Two-sided bounds on the ionization energies of epichlorohydrin

Epichlorohydrin, C₃H₅ClO, has the SMILES ClCC1CO1, whose order numbers its heavy atoms. The conformer taken has these (x, y, z) in Å: Cl1 (−0.13, 0.34, −2.43), C2 (0.23, −0.67, −1.00), C3 (−0.51, −0.12, 0.19), C4 (0.13, 0.82, 1.11), O5 (−0.02, −0.56, 1.46), H on C2 (1.31, −0.66, −0.83), H on C2 (−0.08, −1.69, −1.22), H on C3 (−1.60, −0.11, 0.10), H on C4 (−0.48, 1.52, 1.69), H on C4 (1.16, 1.14, 0.93). Ĥ is the Coulomb Hamiltonian of 8 electrons (40 more are frozen) in 8 orbitals: 21a² 22a² 23a² 24a² of Hartree–Fock (RHF) in cc-pVDZ, and the span of their 4 most occupied MP2 natural virtuals. Its rounded integrals define a finite-basis problem, not the continuum one. Energies are in eV, with totals counted from E(RHF) = −650.843 Eh. The Fock levels are 21a −12.70 (58% on O5), 22a −12.44, 23a −11.96 (76% on Cl1), 24a −11.90 (62% on Cl1), 25a 12.94 (48% on C3), 26a 25.32, 27a 26.44 and 28a 26.74. Percentages are uncertified weights of orbitals on atoms and, below, of vectors in excitations i → a of the RHF determinant (only the largest are listed).

ψ is the lowest of 1764 ¹A states (in C₁). Bound the vertical ionization energies I₁ ≤ I₂ ≤ …, counted within each symmetry, to ²A states of C₃H₅ClO⁺ in the same orbitals, with trial spaces of up to n + 1 holes and n particles (1h, 2h1p, …) and sharp floors under higher levels. Bounds are rounded outwards. Widths are taken from the printed bounds; other table entries, intermediate steps and diagnostics use unrounded values.

As exceptions, the intervals for I + ε and comparisons between bounds come from the printed numbers. In the tables, the Ritz value θ₁ is an upper bound, and so is rounded up.

A converged Temple bound fixes ψ's energy at −0.9726. Counted from there, Ritz values θ_j are upper bounds on I_j. Let W be the Gram matrix of their residuals, with W₁₁ = σ₁². Let β_m be level m + 1, rounded down after an untimed diagonalization and proved by a Cholesky factorization, so that I_(m+1) ≥ β_m. If θ_m < β_m, the eigenvalues of the m×m matrix θ_j δ_jk − W_jk/√((β_m − θ_j)(β_m − θ_k)) are lower bounds on I₁ to I_m (Lehmann; Temple for m = 1).

²A has 2352 states, beginning with 72% 24a hole, 84% 23a hole, 59% 21a hole and 74% 22a hole, and β₁ = 12.09, β₂ = 12.48 and β₃ = 12.53. The bare 24a hole has θ = 11.903 + 0.973, and 12% of its variance is from 2h1p terms; its largest part is 11% 21a² 24a → 26a². At 3h2p, θ₁ = 11.837, θ₂ = 12.101, W₁₁ = 2.125, W₂₂ = 0.9658 and |W₁₂| = 0.1578. Temple gives I₁ ≥ 11.837 − 2.125/(12.09 − 11.837) > 3.42. For m = 2 the diagonal is 11.837 − 2.125/0.643 = 8.53 and 12.101 − 0.9658/0.379 = 9.55, and the coupling 0.1578/√(0.643×0.379) = 0.320, so I₁ ≥ 8.43 and I₂ ≥ 9.64.
space | size | ms | θ₁ | σ₁ | I₁ ≥ (m = 1) | I₁ ≥ (m = 2) | I₁ ≥ (m = 3) | I₂ without β₁ | I₃ without β₂
1h | 4 | 16 | 12.88 | 6.71 | – | – | – | ≤ 12.94 | ≤ 13.42
2h1p | 68 | 18 | 12.56 | 6.39 | – | – | – | ≤ 12.83 | ≤ 13.21
3h2p | 412 | 33 | 11.84 | 1.46 | 3.42 | 8.43 | −39.07 | [9.64, 12.11] | [9.95, 12.51]
4h3p | 1176 | 300 | 11.82 | 0.849 | 9.14 | 10.30 | −4.91 | [10.72, 12.10] | [10.80, 12.50]
5h4p | 1940 | 2100 | 11.814 | 0.149 | 11.732 | 11.779 | 11.769 | [12.079, 12.091] | [12.22, 12.49]
6h5p | 2284 | 2400 | 11.8131 | 0.0513 | 11.8034 | 11.8090 | 11.8093 | [12.0851, 12.0906] | [12.430, 12.484]
At 6h5p, m = 3 is 2.6 times as tight as Temple. At 4h3p, m = 3 is 6.2 times looser than Temple.

The best bounds, including those from β, compare with Koopmans' theorem (ε is the Fock level, as rounded) as follows, for the distinct tabulated levels enclosed to within 2 eV:
state | largest part | I | width/I | Koopmans' −ε | I + ε
1 ²A | 72% 24a hole | [11.8093, 11.8131] | 0.032% | 11.90 | [−0.0907, −0.0869]
2 ²A | 84% 23a hole | [12.09, 12.0906] | 0.0050% | 11.96 | [0.1300, 0.1306]
3 ²A | 59% 21a hole | [12.48, 12.484] | 0.032% | 12.70 | [−0.220, −0.216]